Carrying a lower bound's operators from one geometry to the next: 3 electrons in 6 orbitals of BeSi⁺ at 2.09 Å

BeSi⁺, with its nuclei 2.09 Å apart along z. We keep 3 electrons in 6 localized ROHF/cc-pVDZ orbitals of the doublet, and freeze the other 14. Filled in the mean field: 1 = σ(Be–Si). Half filled: 2 = πx(Be–Si). Empty: 3 = sp(Be), 4 = py(Be), 5 = πx*(Be–Si), 6 = σ*(Be–Si).

Let a_p and b_p remove an up and a down electron from orbital p, and E_pq = a_p†a_q + b_p†b_q. Then H = Σ h_pq E_pq + ½ Σ (pq|rs) (E_pq E_rs − δ_qr E_ps) is defined by these rounded integrals, with h_pq = h_qp and (pq|rs) = (qp|rs) = (rs|pq). Any others are set to zero. That can drop small repulsion integrals, apart from their mean field, which we add to h. With that and the rounding, this H is only a model of the active space. Energies are in millihartree.
h11 = −1452, h22 = −1123, h33 = −949, h44 = −1000, h55 = −948, h66 = −882, h13 = 90, h16 = 20, h25 = −27, h36 = −87
(11|11) = 441, (11|22) = 326, (11|33) = 308, (11|44) = 337, (11|55) = 321, (11|66) = 359, (22|22) = 336, (22|33) = 222, (22|44) = 240, (22|55) = 273, (22|66) = 315, (33|33) = 416, (33|44) = 339, (33|55) = 309, (33|66) = 248, (44|44) = 376, (44|55) = 305, (44|66) = 273, (55|55) = 320, (55|66) = 283, (66|66) = 349
(12|12) = 41, (13|13) = 36, (14|14) = 48, (15|15) = 31, (16|16) = 65, (23|23) = 5, (24|24) = 5, (25|25) = 59, (26|26) = 19, (34|34) = 26, (35|35) = 23, (36|36) = 7, (45|45) = 16, (46|46) = 27, (56|56) = 28
(11|13) = −56, (11|16) = 8, (11|25) = 24, (11|36) = −21, (22|13) = −35, (22|16) = −31, (22|25) = −34, (22|36) = −8, (33|13) = 27, (33|16) = 50, (33|25) = 58, (33|36) = −10, (44|13) = −2, (44|16) = 60, (44|25) = 55, (44|36) = −10, (55|13) = −6, (55|16) = 33, (55|25) = 35, (55|36) = −7, (66|13) = −39, (66|16) = −27, (66|25) = −16, (66|36) = −10
(12|15) = 22, (12|23) = −3, (12|26) = −6, (12|35) = 4, (12|56) = 28, (13|16) = 6, (13|25) = 8, (13|36) = 9, (14|34) = 13, (14|46) = 35, (15|26) = 14, (15|35) = 13, (15|56) = 24, (16|25) = 49, (16|36) = −6, (23|35) = 6, (24|45) = 8, (25|36) = −4, (26|35) = 5, (26|56) = 2, (34|46) = 10, (35|56) = 9

E₀ is the lowest energy of this finite-basis H for 3 electrons with total spin 1/2. ⟨H⟩ is linear in the moments γ_pq = ⟨E_pq⟩ and Γ(pq|rs) = ⟨E_pq E_rs⟩ − δ_qr γ_ps, the spin-free one- and two-electron reduced density matrices (RDMs). As H is real, we can take the state to be real, with γ_pq = γ_qp and Γ(pq|rs) = Γ(rs|pq) = Γ(qp|sr). Minimizing ⟨H⟩ over all values of the moments that meet a chosen set of necessary conditions is a semidefinite program, and gives a lower bound (the variational 2-RDM method, or bootstrap).

Our operators are the excitations E_pq, the triplet excitations M_pq = √6 b_p†a_q, the singlet pairs S_pq = b_q a_p + b_p a_q, the triplet pairs T_pq = √6 a_q a_p, the hole pairs S† and T†, and c_p = √2 a_p and c†. The square roots only clear fractions. Averaging a state over all directions of its spin leaves γ and Γ unchanged, so we always do so, for trial states too. Then γ and Γ determine the averages of our operators' products. Normal ordering gives
⟨E_pq†E_rs⟩ = δ_pr γ_qs + Γ(qp|rs)
⟨M_pq†M_rs⟩ = 3δ_pr γ_qs − Γ(qp|rs) − 2Γ(qs|rp)

The N-representability conditions that we impose are:
- Sum rules, two for the number of electrons and one for the total spin: Σ γ_pp = 3, Σ_r Γ(pq|rr) = 2γ_pq and Σ Γ(pq|qp) = 0.
- Box bounds: 0 ≤ γ_pp ≤ 2, 0 ≤ Γ(pp|qq) ≤ 4, and any other γ is within ±1 and Γ within ±2.
- ⟨A†A⟩ ≥ 0 for each single operator A above.
- The square O†O has ⟨O†O⟩ ≥ 0 for every real combination O of the operators in a chosen basis, so that their moment matrix ⟨A†B⟩ is positive semidefinite. It has a block for each type of operator, and the constant 1 counts as type E. Complete blocks give the P (S, T), Q (S†, T†) and G (E, M) conditions.

This H is small enough to diagonalize, so we do that first. To make a trial state, we take the main kets of the exact lowest state, and optimize and round their amplitudes. This trial state, which we don't normalize, gives an upper bound. In its kets, pq creates the singlet pair a_p†b_q† + a_q†b_p†, pp creates a_p†b_p†, and a lone p creates a_p†.
ψ = 100|11 2⟩ − 8|16 5⟩ − 6|44 2⟩ − 6|66 2⟩ − 5|33 2⟩ − 4|55 2⟩ + 3|11 5⟩ − 3|13 5⟩ − 3|15 6⟩ + 3|22 5⟩ − 2|23 1⟩ − 2|36 2⟩ − |26 1⟩
Its energy is U ≈ −2991.990, and its correlation energy, counted from its first ket, is 17.0. The orbitals hold 1.96, 0.99, 0.01, 0.01, 0.02 and 0.02 electrons, each rounded separately. By the gap we mean U minus the lower bound, and by a gain or loss a rise or fall of the lower bound. We also solve with complete blocks beforehand, and use that bound and E₀ to judge our progress and decide when to stop.

We start from 36 operators, and add 3 by a quick search that, after each solve, takes the candidate with the highest estimated gain per operator. That gives this basis:
Complete blocks: S, T
Block E: E12, E15, E21
The bound is then −3021.09.

At each step we look for single operators or small groups that would rule out the current minimizer, and shortlist them, mainly by cheap estimates that use ψ. We try each candidate by solving again, and keep the one that raises the bound most per operator. Those that we show or work through are picked afterwards: the winner, and a sample that favours large gains and violations. Choices are made before rounding, and ties or very near ties are broken arbitrarily. Gains, losses and computed bounds follow from the rounded gaps, so a very small gain or loss shows as zero. Moments, matrix entries, weights and other diagnostics are each rounded from unrounded values, so they can disagree in the last digits, or show as zero when small. Numbers are computed in floating point unless they are called proved. Proved bounds are rounded outwards, and the windows between them come from the printed numbers, as do percentages. By the minimizer we mean the optimal moments, taken near their analytic centre if they aren't unique.

In tables, O combines the new operators, and perhaps some already in the basis, so that its square has a negative average at the minimizer.

Steps 1 to 8, showing only what we keep:
step | gap | add | O | ⟨O†O⟩ | in ψ | gain
1 | 29.10 | M11, M13 | M11 + 0.9 M13 | −1.1 | 0.05 | 5.81
2 | 23.29 | M16 | M11 − M16 + 0.8 M13 | −0.42 | 0.053 | 1.88
3 | 21.41 | E16, E52, E61 | E16 + 0.2 E52 + 0.1 E61 | −0.065 | 0.010 | 5.91
4 | 15.50 | E33 | E16 + 0.4 E33 + 0.2 E52 + 0.1 E61 | −0.014 | 0.011 | 0.95
5 | 14.55 | S11†, S22†, S25† | S11† + 0.8 S22† + 0.2 S25† | −0.53 | 0.087 | 2.72
6 | 11.83 | S33†, S44†, S66† | S11† + 0.2 S25† + 0.1 S33† + 0.1 S44† + 0.1 S66† | −0.085 | 0.056 | 2.88
7 | 8.95 | S36†, S55† | S11† + 0.1 S36† + 0.1 S44† + 0.1 S66† + 0.08 S33† + 0.07 S55† | −0.016 | 0.033 | 1.38
8 | 7.57 | E25 | E16 + 0.9 E25 + 0.2 E52 + 0.2 E61 | −0.021 | 0.028 | 0.97

With 16 operators added, the gap is 6.60. We stop here, and accept this gap against the 2.496 that complete blocks would leave. We try removing each operator in turn, and drop E21, which adds little. The gap is then 6.65.

The dual solution is a certificate: it writes ⟨H⟩ as the bound plus nonnegative terms, such as weighted squares. A term's slack is its value in ψ, so the slacks add up to the gap and show where the bound, or ψ, falls short. In a tight certificate, an operator's square can therefore have a large weight only if the operator nearly annihilates ψ. A certificate's split into squares isn't unique, so squares that we quote in different places can come from different splits.

The sum-of-squares certificate for the conditions that we chose, rounded to rational numbers and verified in exact arithmetic, proves E₀ ≥ −2998.64. These are some of its main squares:
weight | operator | slack
155 | E16 + 0.32 E25 + 0.23 E33 + 0.15 E52 + … | 0.7
127 | S56 + 0.33 S15 − 0.15 S26 + 0.14 S12 + … | 0.2
83 | S44 + 0.2 S16 + 0.09 S66 + 0.08 S11 + … | 0.2
52 | S11† + 0.19 S22† + 0.16 S25† + 0.09 S44† + … | 1.0
To see why E16 and E52 go together, note that E16|16 5⟩ = 2 E52|11 2⟩ and E16|15 6⟩ = −E52|11 2⟩. In ψ, |16 5⟩, |15 6⟩ and |11 2⟩ have amplitudes −8, −3 and 100, so they cancel in E16 + 0.13 E52. Its square averages to 0.0081 in ψ, against 0.024 for E16 alone.
Note that S56|16 5⟩ = S12|11 2⟩ and S56|15 6⟩ = S12|11 2⟩. In ψ, |16 5⟩, |15 6⟩ and |11 2⟩ have amplitudes −8, −3 and 100, so they cancel in S56 + 0.11 S12. Its square averages to 0.00001 in ψ, against 0.012 for S56 alone.
Note that S44|44 2⟩ = S11|11 2⟩. These kets have amplitudes −6 and 100 in ψ, so they cancel in S44 + 0.06 S11. Its square averages to 0.00001 in ψ, against 0.014 for S44 alone.

With the trial state, we have proved −2998.64 ≤ E₀ ≤ −2991.99, a window of 6.65, or 39% of ψ's correlation energy. Our earlier diagonalization gave E₀ ≈ −2992.39, so the lower bound is off by 6.25 and the upper by 0.40.

The next geometry: 3 electrons in 6 orbitals of BeSi⁺ at 3.65 Å. The orbitals are now 1 = s(Be), 2 = px(Si), 3 = pz(Be), 4 = py(Be), 5 = px(Be), 6 = pz(Si). We number each geometry's orbitals to match the last as well as we can, by their names, integrals and mean-field density, and carry each operator over by those numbers. H now has these integrals:
h11 = −972, h22 = −868, h33 = −799, h44 = −794, h55 = −794, h66 = −873, h13 = −46, h16 = 3, h25 = −8, h36 = 24
(11|11) = 325, (11|22) = 165, (11|33) = 327, (11|44) = 326, (11|55) = 326, (11|66) = 197, (22|22) = 385, (22|33) = 138, (22|44) = 135, (22|55) = 137, (22|66) = 324, (33|33) = 378, (33|44) = 331, (33|55) = 331, (33|66) = 169, (44|44) = 366, (44|55) = 327, (44|66) = 167, (55|55) = 366, (55|66) = 167, (66|66) = 348
(12|12) = 2, (13|13) = 67, (14|14) = 65, (15|15) = 64, (16|16) = 36, (26|26) = 20, (34|34) = 21, (35|35) = 21, (36|36) = 6, (45|45) = 19, (46|46) = 8, (56|56) = 9
(11|13) = 20, (11|16) = 47, (11|25) = 5, (11|36) = 8, (22|13) = 26, (22|16) = −53, (22|25) = −10, (22|36) = 8, (33|13) = −19, (33|16) = 56, (33|25) = 6, (44|13) = −3, (44|16) = 61, (44|25) = 6, (44|36) = 3, (55|13) = −3, (55|16) = 60, (55|25) = 7, (55|36) = 3, (66|13) = 30, (66|16) = −50, (66|25) = −6, (66|36) = 10
(12|15) = 3, (12|26) = −6, (13|16) = −5, (13|36) = 17, (14|34) = −7, (14|46) = 23, (15|26) = −2, (15|35) = −7, (15|56) = 23, (16|25) = 4, (34|46) = −2, (35|56) = −2

As before, we first diagonalize H, solve with complete blocks, and make a trial state:
ψ = 20|11 2⟩ − 4|33 2⟩ − 3|44 2⟩ − 3|55 2⟩ − |13 2⟩ − |26 1⟩ + |36 2⟩ − |66 2⟩
Its energy is U ≈ −2193.723, and its correlation energy, counted from its first ket, is 35. The orbitals hold 1.82, 1.00, 0.08, 0.04, 0.04 and 0.01 electrons, each rounded separately.

With the same 54 operators, the bound is −2272.3 and the gap is 78.6. This is what removing some of them would lose, for the last H and for this one:
operator | loss before | loss now
E16 | 8.85 | 0.0
E33 | 1.40 | 0.0
M13 | 8.13 | 1.3
S11 | 10.62 | 201.0
S23 | 59.0 | 10.8
S46 | 283.4 | 333
S25† | 3.42 | 0.3
S44† | 2.11 | 0.1
S55† | 1.01 | 0.1

If a square averages to −v at the minimizer, forcing it up to zero should raise the bound by about kv²/2, where k is its stiffness. A new operator often gains more than that, since it allows other squares too. One extra solve gives the stiffness of every square: 1/k = gᵀ(∇²Φ)⁻¹g, where g is the gradient of that average with respect to the independent moments, and Φ = −μ Σ log det is the interior-point solver's barrier, summed over the blocks and scalar inequalities, at the central path's point with μ = gap/200.

Step 1. The gap is 78.6. We try 19 candidates, and show 8.
Slack in each block or other part of the certificate, leaving out any that rounds to zero: M 2, S 44, S† 11, T 22.
Terms with most slack, taking at most one from each block: the square of S16 + 0.6 S11 + 0.19 S55 + 0.19 S36 + … with weight 32 has 39; the square of T26 + 0.35 T12 − 0.14 T56 − 0.05 T15 + … with weight 58 has 21; the square of S11† − 0.26 S36† + 0.2 S66† + 0.08 S33† + … with weight 34 has 11.
The off-diagonal moments that lower the minimizer's energy most, relative to ψ, are Γ(16|22) = 0.51 (0.04 in ψ; coefficient −106 in ⟨H⟩, counting every term with this moment), Γ(13|22) = −0.73 (−0.07 in ψ; coefficient 52 in ⟨H⟩) and Γ(11|16) = −0.27 (0.05 in ψ; coefficient 94 in ⟨H⟩).
add | lowest eigenvector of the enlarged matrix | eigenvalue −v | eigenvector's square in ψ | k | kv²/2 | gain
E11, E22 | 0.7 E22 − 0.5 E11 − 0.4 E16 − 0.3 E61 + … | −0.73 | 0.25 | 140 | 37 | 20.1
E11, E22, E31 | 0.7 E22 − 0.4 E11 − 0.4 E16 − 0.3 E61 + … | −0.85 | 0.32 | 110 | 40 | 20.4
E13, E22 | 0.6 E22 + 0.6 E13 − 0.4 E16 − 0.3 E33 + … | −0.49 | 0.40 | 140 | 17 | 5.9
E22 | 0.6 E16 − 0.5 E22 + 0.5 E33 + 0.3 E61 + … | −0.23 | 0.40 | 170 | 4.5 | 2.4
M12, M32, M62 | 0.8 M12 − 0.4 M32 + 0.3 M62 | −0.76 | 0.85 | 16 | 4.6 | 2.7
M36 | 0.7 M16 − 0.5 M11 − 0.4 M36 − 0.2 M13 | −0.22 | 0.11 | 34 | 0.8 | 1.6
S13† | 0.7 S11† − 0.6 S13† + 0.2 S33† − 0.2 S36† + … | −0.88 | 0.18 | 49 | 19 | 10.3
S16† | 0.8 S11† + 0.6 S16† − 0.2 S36† + 0.1 S66† + … | −0.54 | 0.25 | 110 | 16 | 14.3
We keep S16†, which puts a singlet pair into s(Be) and pz(Si). The new certificate has S16† in the square of S11† + 0.63 S16† − 0.34 S36† + 0.08 S33† + …, with weight 25, and its cross terms with S16† supply 63 of the coefficient 94 of Γ(11|16) in ⟨H⟩.

Step 2. The gap is 64.3. We try 25 candidates, and show 8.
(a) The minimizer has Γ(11|66) = 0.86 (0.00 in ψ) and Γ(11|11) = 0.66 (1.81 in ψ). For A = E11, B = E22, C = E16 and D = E66,
⟨A†A⟩ = γ11 + Γ(11|11) = 1.82
⟨A†B⟩ = Γ(11|22) = 0.67, ⟨B†B⟩ = γ22 + Γ(22|22) = 0.48
⟨A†C⟩ = γ16 + Γ(11|16) = −0.69, ⟨B†C⟩ = Γ(16|22) = 0.15, ⟨C†C⟩ = γ66 + Γ(16|61) = 0.84
⟨A†D⟩ = Γ(11|66) = 0.86, ⟨B†D⟩ = Γ(22|66) = 0.04, ⟨C†D⟩ = Γ(16|66) = 0.27, ⟨D†D⟩ = γ66 + Γ(66|66) = 1.02
So O = A − B + 0.9C − 0.8D has ⟨O†O⟩ = −0.92, against 1.1 in ψ.
Adding E11, E22 and E66 would give the enlarged matrix the lowest eigenvalue −0.63, whose eigenvector's square has stiffness 470, which suggests a gain of 93, except that a gain can't exceed the gap. They gain 47.8, and separately they gain 0.0, 0.0 and 1.1.
(b) The minimizer has Γ(11|16) = −0.51 (0.05 in ψ; coefficient 94 in ⟨H⟩) and Γ(11|66) = 0.86 (0.00 in ψ). For A = M16, B = M36 and C = M11,
⟨A†A⟩ = 3γ66 − 2Γ(11|66) − Γ(16|61) = 0.81
⟨A†B⟩ = −2Γ(13|66) − Γ(16|63) = 1.20, ⟨B†B⟩ = 3γ66 − 2Γ(33|66) − Γ(36|63) = 1.33
⟨A†C⟩ = 3γ16 − 3Γ(11|16) = 1.01, ⟨B†C⟩ = −Γ(11|36) − 2Γ(13|61) = −0.45, ⟨C†C⟩ = 3γ11 − 3Γ(11|11) = 1.49
So O = A − 0.7B − 0.6C has ⟨O†O⟩ = −1.3, against 0.10 in ψ.
Adding M36 would give eigenvalue −0.70 and stiffness 13, so we expect 3.2. It gains 0.4.
Gains from other candidates: E11 and E66 → 3.2; E66 → 1.1; M31 → 0.0; M61 → 0.0; M63 → 0.1; S13† → 7.7.
We keep E11, E22 and E66. Note that E22|11 2⟩ = 0.5 E11|11 2⟩. So this ket of ψ is annihilated by E22 − 0.5 E11. Its square averages to 0.086 in ψ, against 1.0 for E22 alone. The new certificate has E11 in the square of E22 − 0.86 E16 + 0.77 E66 − 0.57 E11 − 0.26 E61 + …, with weight 48, and its cross terms with E11 supply 61 of the coefficient 94 of Γ(11|16) in ⟨H⟩.

Step 3. The gap is 16.51. We try 30 candidates, and show 11.
Terms with most slack: the square of E22 − 0.86 E16 + 0.77 E66 − 0.57 E11 + … with weight 48 has 8.8; the square of T23 + 0.38 T26 + 0.1 T15 − 0.08 T12 + … with weight 20 has 2.0.
(a) The minimizer has Γ(15|26) = 0.297 (0.00 in ψ; coefficient −4 in ⟨H⟩), γ11 = 1.60, γ22 = 0.69, γ55 = 0.175, Γ(15|15) = −0.23, Γ(15|51) = −0.025, Γ(15|62) = 0.21 and Γ(26|62) = 0.00. For O = E15 − 0.5 E62 + 0.2 E51,
⟨O†O⟩ = [γ55 + Γ(15|51)] + 0.25[γ22 + Γ(26|62)] + 0.04[γ11 + Γ(15|51)] − Γ(15|26) + 0.4Γ(15|15) − 0.2Γ(15|62) = 0.150 + 0.173 + 0.063 − 0.297 − 0.092 − 0.042 = −0.045, against 0.25 in ψ.
Adding E51 and E62 would give eigenvalue −0.14 and stiffness 110, so we expect 1.1. They gain 0.85, and separately they gain 0.26 and 0.40.
(b) The minimizer has γ66 = 0.392 (0.01 in ψ), γ16 = −0.070, γ22 = 0.694, Γ(16|22) = 0.005, Γ(16|61) = 0.00, Γ(16|66) = 0.117, Γ(22|22) = 0.000, Γ(22|66) = 0.014 and Γ(66|66) = 0.093. For O = E22 + 0.9 E66 − 0.4 E16 − 1,
⟨O†O⟩ = [γ22 + Γ(22|22)] + 0.81[γ66 + Γ(66|66)] + 0.16[γ66 + Γ(16|61)] + 1 + 1.8Γ(22|66) − 0.8Γ(16|22) − 2γ22 − 0.72Γ(16|66) − 1.8γ66 + 0.8γ16 = 2.150 (diagonal) − 2.213 (cross terms) = −0.063, against 0.018 in ψ.
Adding the constant would give eigenvalue −0.039 and stiffness 4000, so we expect 3.0. It gains 5.89.
Gains from other candidates: E13 and E31 → 3.46; E65 → 0.06; M25 → 0.02; M31 → 0.19; M31, M36 and M61 → 1.45; M31 and M61 → 1.24; M33 → 0.05; M52 → 0.20; S13† → 0.35.
We keep the constant.

With 5 operators added, the gap is 10.62. We stop here, and accept this gap against the 6.02 that complete blocks would leave. We try removing each operator in turn, and drop E11, M11, M13, M16 and S22†, which add little. The gap is then 10.81.

The sum-of-squares certificate for the conditions that we chose, rounded to rational numbers and verified in exact arithmetic, proves E₀ ≥ −2204.53. These are some of its main squares:
weight | operator | slack
65 | S44 + 0.21 S11 + 0.16 S16 + 0.07 S55 + … | 0.3
61 | S55 + 0.2 S11 + 0.16 S16 + 0.06 S33 + … | 0.4
53 | S33 + 0.21 S11 + 0.2 S36 + 0.13 S16 + … | 0.1
22 | S11† + 0.44 S16† − 0.2 S36† + 0.18 S33† + … | 2.2
Note that S44|44 2⟩ = S11|11 2⟩. These kets have amplitudes −3 and 20 in ψ, so they cancel in S44 + 0.15 S11. Its square averages to 0 in ψ, against 0.082 for S44 alone.

With the trial state, we have proved −2204.53 ≤ E₀ ≤ −2193.72, a window of 10.81, or 31% of ψ's correlation energy. Our earlier diagonalization gave E₀ ≈ −2194.30, so the lower bound is off by 10.23 and the upper by 0.58.

Here is a summary, with the gap that each H has if we give it the final basis, or complete blocks:
distance in Å | gap at first | added | dropped | kept | gap then | with the final basis | with complete blocks
2.09 | 29.10 | 16 | 1 | 54 | 6.65 | 22.26 | 2.496
3.65 | 78.6 | 5 | 5 | 54 | 10.81 | 10.81 | 6.02